Envelope bounds from Coulomb and oscillator tangents

(a) A particle in three dimensions has H = −∇² + V with V = ln(r + 2)/2 − 2/√(r² + 4) (ħ²/2m = 1). E(n, ℓ) is the level with n radial nodes and angular momentum ℓ. Enclose E(0, 1), E(0, 2) and E(2, 1).
(b) As in (a), with V = ln(r + 2) − 2/√(r² + 4).
(c) As in (a), with V = 8 ln(r + 2) − 2/√(r² + 4).

Bounds are rounded outwards (lower ones down, upper ones up). Percentage gaps come from the rounded numbers as printed.

(a) Here V′ = 1/(2(r + 2)) + 2r/(r² + 4)^(3/2), and
  (r²V′)′ = 24r²/(r² + 4)^(5/2) + r(r + 4)/(2(r + 2)²) ≥ 0
  (V′/r)′ = −6r/(r² + 4)^(5/2) − (r + 1)/(r²(r + 2)²) ≤ 0
So V is convex in −1/r and concave in r². It lies above each tangent A − Z/r, with levels A − Z²/(2n + 2ℓ + 2)², and below each tangent B + ω²r², with levels B + ω(4n + 2ℓ + 3).

E(0, 1). The best Coulomb contact solves r³V′ = 8, near r = 3.40. At r = 7/2, Z = r²V′ = 49/44 + 686√65/4225 and A = V + rV′ = 7/22 − 64√65/4225 + ln(11/2)/2, so E ≥ 7/22 − 64√65/4225 + ln(11/2)/2 − (49/176 + 343√65/8450)² > 0.681. For the oscillator r³V′ = 25/2 near 4.26. At r = 4, ω² = V′/(2r) = 1/96 + √5/200 and B = V − rV′/2 = −1/6 − 7√5/25 + (1/2) ln 6, so E ≤ −1/6 − 7√5/25 + (1/2) ln 6 + 5√(1/96 + √5/200) < 0.838.

E(0, 2). The best Coulomb contact solves r³V′ = 18, near r = 5.17. At r = 5, Z = r²V′ = 25/14 + 250√29/841 and A = V + rV′ = 5/14 − 8√29/841 + (1/2) ln 7, so E ≥ 5/14 − 8√29/841 + (1/2) ln 7 − (25/84 + 125√29/2523)² > 0.960. For the oscillator r³V′ = 49/2 near 6.10. At r = 6, ω² = V′/(2r) = 1/192 + √10/800 and B = V − rV′/2 = −3/16 − 29√10/200 + (1/2) ln 8, so E ≤ −3/16 − 29√10/200 + (1/2) ln 8 + 7√(1/192 + √10/800) < 1.064.

E(2, 1). The best Coulomb contact solves r³V′ = 32, near r = 7.06. At r = 7, Z = r²V′ = 49/18 + 686√53/2809 and A = V + rV′ = 7/18 − 8√53/2809 + (1/2) ln 9, so E ≥ 7/18 − 8√53/2809 + (1/2) ln 9 − (49/144 + 343√53/11236)² > 1.150. For the oscillator r³V′ = 169/2 near 12.0. At r = 12, ω² = V′/(2r) = 1/672 + √37/10952 and B = V − rV′/2 = −3/14 − 55√37/1369 + (1/2) ln 14, so E ≤ −3/14 − 55√37/1369 + (1/2) ln 14 + 13√(1/672 + √37/10952) < 1.449.

The bounds, and their gap as a share of the state's kinetic energy, are
level | lower | upper | numerical (uncertified) | kinetic energy (uncertified) | gap
E(0, 1) | 0.681 | 0.838 | 0.7551 | 0.332 | 47%
E(0, 2) | 0.960 | 1.064 | 1.0023 | 0.329 | 32%
E(2, 1) | 1.150 | 1.449 | 1.2996 | 0.299 | 100%

(b) Here V′ = 1/(r + 2) + 2r/(r² + 4)^(3/2), and
  (r²V′)′ = 24r²/(r² + 4)^(5/2) + r(r + 4)/(r + 2)² ≥ 0
  (V′/r)′ = −6r/(r² + 4)^(5/2) − 2(r + 1)/(r²(r + 2)²) ≤ 0
So V is convex in −1/r and concave in r².

E(0, 1). The best Coulomb contact solves r³V′ = 8, near r = 2.87. At r = 3, Z = r²V′ = 9/5 + 54√13/169 and A = V + rV′ = 3/5 − 8√13/169 + ln 5, so E ≥ 3/5 − 8√13/169 + ln 5 − (9/20 + 27√13/338)² > 1.494. For the oscillator r³V′ = 25/2 near 3.52. At r = 7/2, ω² = V′/(2r) = 2/77 + 8√65/4225 and B = V − rV′/2 = −7/22 − 358√65/4225 + ln(11/2), so E ≤ −7/22 − 358√65/4225 + ln(11/2) + 5√(2/77 + 8√65/4225) < 1.719.

E(0, 2). The best Coulomb contact solves r³V′ = 18, near r = 4.19. At r = 4, Z = r²V′ = 8/3 + 16√5/25 and A = V + rV′ = 2/3 − √5/25 + ln 6, so E ≥ 2/3 − √5/25 + ln 6 − (4/9 + 8√5/75)² > 1.902. For the oscillator r³V′ = 49/2 near 4.87. At r = 5, ω² = V′/(2r) = 1/70 + √29/841 and B = V − rV′/2 = −5/14 − 83√29/841 + ln 7, so E ≤ −5/14 − 83√29/841 + ln 7 + 7√(1/70 + √29/841) < 2.065.

E(2, 1). The best Coulomb contact solves r³V′ = 32, near r = 5.56. At r = 6, Z = r²V′ = 9/2 + 27√10/50 and A = V + rV′ = 3/4 − √10/100 + ln 8, so E ≥ 3/4 − √10/100 + ln 8 − (9/16 + 27√10/400)² > 2.195. For the oscillator r³V′ = 169/2 near 9.08. At r = 9, ω² = V′/(2r) = 1/198 + √85/7225 and B = V − rV′/2 = −9/22 − 251√85/7225 + ln 11, so E ≤ −9/22 − 251√85/7225 + ln 11 + 13√(1/198 + √85/7225) < 2.703.

The bounds, and their gap as a share of the state's kinetic energy, are
level | lower | upper | numerical (uncertified) | kinetic energy (uncertified) | gap
E(0, 1) | 1.494 | 1.719 | 1.6144 | 0.481 | 47%
E(0, 2) | 1.902 | 2.065 | 1.9791 | 0.507 | 32%
E(2, 1) | 2.195 | 2.703 | 2.4782 | 0.499 | 102%

(c) Here V′ = 8/(r + 2) + 2r/(r² + 4)^(3/2), and
  (r²V′)′ = 24r²/(r² + 4)^(5/2) + 8r(r + 4)/(r + 2)² ≥ 0
  (V′/r)′ = −6r/(r² + 4)^(5/2) − 16(r + 1)/(r²(r + 2)²) ≤ 0
So V is convex in −1/r and concave in r².

E(0, 1). The best Coulomb contact solves r³V′ = 8, near r = 1.47. At r = 3/2, Z = r²V′ = 4878/875 and A = V + rV′ = 2552/875 + 8 ln(7/2), so E ≥ 2552/875 + 8 ln(7/2) − (2439/1750)² > 10.99. For the oscillator r³V′ = 25/2 near 1.75. At r = 5/3, ω² = V′/(2r) = 36/55 + 27√61/3721 and B = V − rV′/2 = −20/11 − 441√61/3721 + 8 ln(11/3), so E ≤ −20/11 − 441√61/3721 + 8 ln(11/3) + 5√(36/55 + 27√61/3721) < 11.87.

E(0, 2). The best Coulomb contact solves r³V′ = 18, near r = 2.03. At r = 2, Z = r²V′ = 8 + √2/2 and A = V + rV′ = 4 − √2/4 + 8 ln 4, so E ≥ 4 − √2/4 + 8 ln 4 − (4/3 + √2/12)² > 12.63. For the oscillator r³V′ = 49/2 near 2.30. At r = 5/2, ω² = V′/(2r) = 16/45 + 8√41/1681 and B = V − rV′/2 = −20/9 − 214√41/1681 + 8 ln(9/2), so E ≤ −20/9 − 214√41/1681 + 8 ln(9/2) + 7√(16/45 + 8√41/1681) < 13.35.

E(2, 1). The best Coulomb contact solves r³V′ = 32, near r = 2.56. At r = 5/2, Z = r²V′ = 100/9 + 250√41/1681 and A = V + rV′ = 40/9 − 64√41/1681 + 8 ln(9/2), so E ≥ 40/9 − 64√41/1681 + 8 ln(9/2) − (25/18 + 125√41/6724)² > 13.95. For the oscillator r³V′ = 169/2 near 3.87. At r = 4, ω² = V′/(2r) = 1/6 + √5/200 and B = V − rV′/2 = −8/3 − 7√5/25 + 8 ln 6, so E ≤ −8/3 − 7√5/25 + 8 ln 6 + 13√(1/6 + √5/200) < 16.53.

The bounds, and their gap as a share of the state's kinetic energy, are
level | lower | upper | numerical (uncertified) | kinetic energy (uncertified) | gap
E(0, 1) | 10.99 | 11.87 | 11.545 | 1.93 | 46%
E(0, 2) | 12.63 | 13.35 | 13.047 | 2.24 | 32%
E(2, 1) | 13.95 | 16.53 | 15.634 | 2.61 | 99%